A sum of squares for a multi-spin Ising model in a transverse field on an infinite decorated chain of four sites per cell

Each site has a spin ½ with Pauli matrices X, Y, Z, and a string is a product of these. H is the sum of h over all shifts of the site numbers by multiples of 4. Enclose the ground-state energy per cell, e₀, for
  (a) h = −4Z₁Z₃Z₅Z₈ − 4X₁ − 3X₂ − 4X₃ − 3X₄
  (b) h = Z₁Z₃Z₅Z₈ − X₁ − 5X₂ − 4X₃ − X₄
  (c) h = −3Z₁Z₃Z₅Z₈ − 2X₁ − X₂ − X₃ − 2X₄

Bounds are rounded outwards (lower ones down, upper ones up). Unless stated otherwise, percentages come from the rounded numbers as printed.

(a) Giving each term its own lowest eigenvalue, e₀ ≥ −18. The aim is to write the energy as a constant plus squares A†A, whose means cannot be negative. H is unchanged by shifts. Average the ground state over them, and write ≃ between operators that then have equal means. In A†A, two strings with real coefficients leave a cross term only if they commute, and a relative factor i reverses that. Take
  A₁ = X₁ − X₃
    A₁² = 2 − 2X₁X₃
  A₂ = 12 − 4Z₁Z₃Z₅Z₈ − 4X₁ − 4X₃ − 3X₈
    A₂² = 201 − 96Z₁Z₃Z₅Z₈ − 96X₁ − 96X₃ − 72X₈ + 32X₁X₃ + 24X₁X₈ + 24X₃X₈ ≃ 201 − 96Z₁Z₃Z₅Z₈ − 96X₁ − 96X₃ − 72X₄ + 32X₁X₃ + 24X₁X₈ + 24X₃X₈
Let W = 16A₁² + A₂², and compare it with the energy term by term:
operator | coefficient in W | in 24h
Z₁Z₃Z₅Z₈ | −96 | −96
X₁ | −96 | −96
X₂ | 0 | −72
X₃ | −96 | −96
X₄ | −72 | −72
X₁X₃ | 16·(−2) + 32 = 0 | 0
X₁X₈ | 24 | 0
X₃X₈ | 24 | 0
1 | 16·2 + 201 = 233 | 0
So 24h ≃ W − 233 − 72X₂ − 24X₁X₈ − 24X₃X₈. As ⟨W⟩ ≥ 0 and no string's mean exceeds 1 in size, e₀ ≥ (−233 − 72 − 24 − 24)/24 = −353/24 ≥ −14.7084.

For an upper bound, start from the state with X₁ = X₂ = X₃ = X₄ = 1, repeated every four sites. With c = cos θ and s = sin θ, U = exp(iθG/2) has U†PU = cP + i·sPG if P anticommutes with G. Apply U, with all its repeats, for
  G = Z₁Y₃Z₅Z₈, c₁ = 24/25, s₁ = 7/25
Only products of the fixed strings have nonzero means in the starting state, so ⟨Z₁Z₃Z₅Z₈⟩ = s₁ = 7/25, ⟨X₁⟩ = c₁² = 576/625, ⟨X₂⟩ = 1, ⟨X₃⟩ = ⟨X₄⟩ = c₁ = 24/25. This gives ⟨h⟩ = −4·(7/25) − 4·(576/625) − 3 − 4·(24/25) − 3·(24/25) = −14.5264.

Hence −14.7084 ≤ e₀ ≤ −14.5264, a gap of 1.3% of the trial energy's depth below the spectrum's mean (at 0). A ring of 12 sites gives −14.531 (uncertified). Of the unrounded lower bound's slack in that ring, in shares rounded to add up, the squares in turn hold 27%, 53%, and the leftover terms 20%.

(b) Term by term, e₀ ≥ −12. Average as before. Take
  A₁ = 6 + Z₁Z₃Z₅Z₈ − X₁ − 4X₃ − X₈
    A₁² = 55 + 12Z₁Z₃Z₅Z₈ − 12X₁ − 48X₃ − 12X₈ + 8X₁X₃ + 2X₁X₈ + 8X₃X₈ ≃ 55 + 12Z₁Z₃Z₅Z₈ − 12X₁ − 48X₃ − 12X₄ + 8X₁X₃ + 2X₁X₈ + 8X₃X₈
Let W = A₁²:
operator | in W | in 12h
Z₁Z₃Z₅Z₈ | 12 | 12
X₁ | −12 | −12
X₂ | 0 | −60
X₃ | −48 | −48
X₄ | −12 | −12
X₁X₃ | 8 | 0
X₁X₈ | 2 | 0
X₃X₈ | 8 | 0
1 | 55 | 0
So 12h ≃ W − 55 − 60X₂ − 8X₁X₃ − 2X₁X₈ − 8X₃X₈. Thus e₀ ≥ (−55 − 60 − 8 − 2 − 8)/12 = −133/12 ≥ −11.0834.

For an upper bound, take the state with X₁ = X₂ = X₃ = X₄ = 1, repeated every four sites. Only products of the fixed strings have nonzero means, so ⟨Z₁Z₃Z₅Z₈⟩ = 0. This gives ⟨h⟩ = −1 − 5 − 4 − 1 = −11.

Hence −11.0834 ≤ e₀ ≤ −11, a gap of 0.76% of the trial energy's depth below the spectrum's mean (at 0). A ring of 12 sites gives −11.071.

(c) Term by term, e₀ ≥ −9. Average as before. Take
  A₁ = 12 − 5Z₁Z₃Z₅Z₈ − 2X₃ − 4X₅ − 4X₈
    A₁² = 205 − 120Z₁Z₃Z₅Z₈ − 48X₃ − 96X₅ − 96X₈ + 16X₃X₅ + 16X₃X₈ + 32X₅X₈ ≃ 205 − 120Z₁Z₃Z₅Z₈ − 48X₃ − 96X₁ − 96X₄ + 16X₃X₅ + 16X₃X₈ + 32X₁X₄
  A₂ = 4X₁ − 4X₄ + 3iY₁Z₃Z₅Z₈
    A₂†A₂ = 41 − 32X₁X₄ − 24Z₁Z₃Z₅Z₈
Let W = A₁² + A₂†A₂:
operator | in W | in 48h
Z₁Z₃Z₅Z₈ | −120 − 24 = −144 | −144
X₁ | −96 | −96
X₂ | 0 | −48
X₃ | −48 | −48
X₄ | −96 | −96
X₃X₅ | 16 | 0
X₃X₈ | 16 | 0
X₁X₄ | 32 − 32 = 0 | 0
1 | 205 + 41 = 246 | 0
So 48h ≃ W − 246 − 48X₂ − 16X₃X₅ − 16X₃X₈. Thus e₀ ≥ (−246 − 48 − 16 − 16)/48 = −163/24 ≥ −6.7917.

For an upper bound, start from the state with X₁ = X₂ = X₃ = X₄ = 1, repeated every four sites. Apply U, with all its repeats, for
  G = Z₁Y₃Z₅Z₈, c₁ = 12/13, s₁ = 5/13
Then ⟨Z₁Z₃Z₅Z₈⟩ = s₁ = 5/13, ⟨X₁⟩ = c₁² = 144/169, ⟨X₂⟩ = 1, ⟨X₃⟩ = ⟨X₄⟩ = c₁ = 12/13. This gives ⟨h⟩ = −3·(5/13) − 2·(144/169) − 1 − 12/13 − 2·(12/13) = −1120/169 ≤ −6.6272.

Hence −6.7917 ≤ e₀ ≤ −6.6272, a gap of 2.5% of the trial energy's depth below the spectrum's mean (at 0). A ring of 12 sites gives −6.636. The squares hold 54%, 26%, and the leftover terms 20%.